Closed-form bounds for a benzenoid C₃₀H₁₆ hydrocarbon of eight rings in the Hubbard model

The molecule is C₃₀H₁₆, with the SMILES c1ccc2c(c1)cc1ccc3cc4c5ccccc5cc5ccc6cc2c1c3c6c54. Its 30 carbons, numbered in that order, have one π orbital each, and the 37 bonds are 1–2–3–4–5–6, 7–8–…–30, 1–6, 4–26, 5–7, 8–27, 11–28, 13–30, 14–19, 21–30 and 24–29. The Hamiltonian is H = −t Σ hᵢⱼ + U Σ nᵢ↑nᵢ↓, where hᵢⱼ = Σσ (c†ᵢσ cⱼσ + h.c.) hops along a bond. Here t = 1 and U = 12, so energies are in units of t.

We bracket E₀, the lowest energy of this finite lattice model with 30 π electrons, from the bond graph and its spectrum. Working figures are rounded, while bounds come from interval arithmetic.

Bounds are rounded outwards (lower ones down, upper ones up), and working figures to the nearest. Gaps and percentages come from the printed bounds, and a percentage after “at least” is rounded down.

The graph is bipartite, with the 15 atoms 1, 3, 5, 8, 10, 12, 14, 16, 18, 20, 22, 24, 26, 28 and 30 on one sublattice and 15 on the other, so by Lieb's theorem the ground state has spin 0. Its adjacency matrix A has no zero eigenvalues, and the eigenvalues are ±x, where y = x² solves y¹⁵ − 37y¹⁴ + 608y¹³ − … − 625 = 0. So x = 2.66076, 2.41555, 2.14407, 2.02745, 1.76994, 1.65481, 1.42560, 1.34800, 1.21419, 1.09975, 1.08009, 0.86786, 0.72802, 0.67628 and 0.25797. Dropping the repulsion gives E₀ ≥ −2Σx ≥ −42.741.

Langer and Mattis's bound splits H − 90 by spin, into two copies of Tσ + 3Σsᵢ(nᵢσ − ½), where Tσ is one spin's hopping and sᵢ = 2nᵢ,−σ − 1 = ±1 is conserved. With s the diagonal matrix of those signs, each is at least −½tr√(A² + 9 − 3(As + sA)). Changing sign on one sublattice reverses only the last term, so by concavity it can be dropped:
E₀ ≥ 90 − tr√(A² + 9) ≈ 90 − 2(4.0099 + 3.8516 + 3.6874 + 3.6208 + 3.4832 + 3.4261 + 3.3215 + 3.2889 + 3.2364 + 3.1952 + 3.1885 + 3.1230 + 3.0871 + 3.0753 + 3.0111) = −11.2120, and the certified bound is E₀ ≥ −11.213.

Counting closed walks avoids the eigenvalues. From tr A² = 74, Jensen's inequality gives E₀ ≥ 90 − 30√(37/15 + 9) ≥ −11.588. The graph has 37 bonds, 58 two-bond paths, 92 three-bond paths, 14 three-armed stars and eight 6-cycles, so tr A⁴ = 2×37 + 4×58 = 306 and tr A⁶ = 2×37 + 12×58 + 6×92 + 12×14 + 12×8 = 1586. The Gauss rule with these moments of y = x² has nodes at the roots of 463y² − 3117y + 2966, 1.1470 and 5.5852, with weights 21.0796 and 8.9204. It can only overestimate √(y + 9), whose fourth derivative is negative, so E₀ ≥ −11.216, which recovers 99% of the 0.375 that Jensen lost.

For upper bounds, let the two spins fill the negative levels of −A with opposite staggered potentials ±Δ. At Δ = 5.8, with ω = √(x² + Δ²), each eigenvalue ±x contributes −x²/ω to the hopping energy and Δ/ω to the total staggered moment.

x | eigenvalues | ω | x²/ω | Δ/ω
2.66076 | 2 | 6.38119 | 1.10946 | 0.90892
2.41555 | 2 | 6.28290 | 0.92869 | 0.92314
2.14407 | 2 | 6.18361 | 0.74342 | 0.93796
2.02745 | 2 | 6.14415 | 0.66902 | 0.94399
1.76994 | 2 | 6.06405 | 0.51660 | 0.95646
1.65481 | 2 | 6.03145 | 0.45402 | 0.96163
1.42560 | 2 | 5.97263 | 0.34027 | 0.97110
1.34800 | 2 | 5.95459 | 0.30516 | 0.97404
1.21419 | 2 | 5.92573 | 0.24879 | 0.97878
1.09975 | 2 | 5.90334 | 0.20488 | 0.98249
1.08009 | 2 | 5.89971 | 0.19774 | 0.98310
0.86786 | 2 | 5.86457 | 0.12843 | 0.98899
0.72802 | 2 | 5.84551 | 0.09067 | 0.99221
0.67628 | 2 | 5.83929 | 0.07832 | 0.99327
0.25797 | 2 | 5.80573 | 0.01146 | 0.99901

The hopping energy is −12.05386, and the moment per atom is m = 0.966339. Each atom's double occupancy is (1 − mᵢ²)/4, and uneven moments only lower the total, so this spin-density wave's repulsion is at most 90(1 − m²) ≈ 5.95700, and E₀ ≤ −6.096. A self-consistent unrestricted determinant reaches −6.100.

A product of singlets puts the six-electron ground state on the hexagons {1, 2, 3, 4, 5, 6}, {8, 9, 10, 11, 27, 28}, {14, 15, 16, 17, 18, 19} and {21, 22, 23, 24, 29, 30} (at most −1.3998 each) and the two-electron one on 12–13 and 25–26 (6 − √40 = −0.3246 each), and leaves one electron on each of atoms 7 and 20. The other 11 bonds average to zero, so E₀ ≤ −6.248.

With the product of singlets, −11.213 ≤ E₀ ≤ −6.248, a gap of 79% of that state's binding energy from separate atoms. A matrix-product state of bond dimension 200 reaches −7.821, so at least 31% of that gap is on the upper side. The ground state is also a trial state at any other U′, with energy E₀ + (U′ − 12)D, where D = Σ⟨nᵢ↑nᵢ↓⟩. Langer and Mattis's bound is −17.816 at U′ = 6.5 and −5.008 at U′ = 29, so (−5.008 + 7.821)/17 ≤ D ≤ (−7.821 + 17.816)/5.5. The mean double occupancy D/30 therefore lies between 0.005 and 0.061.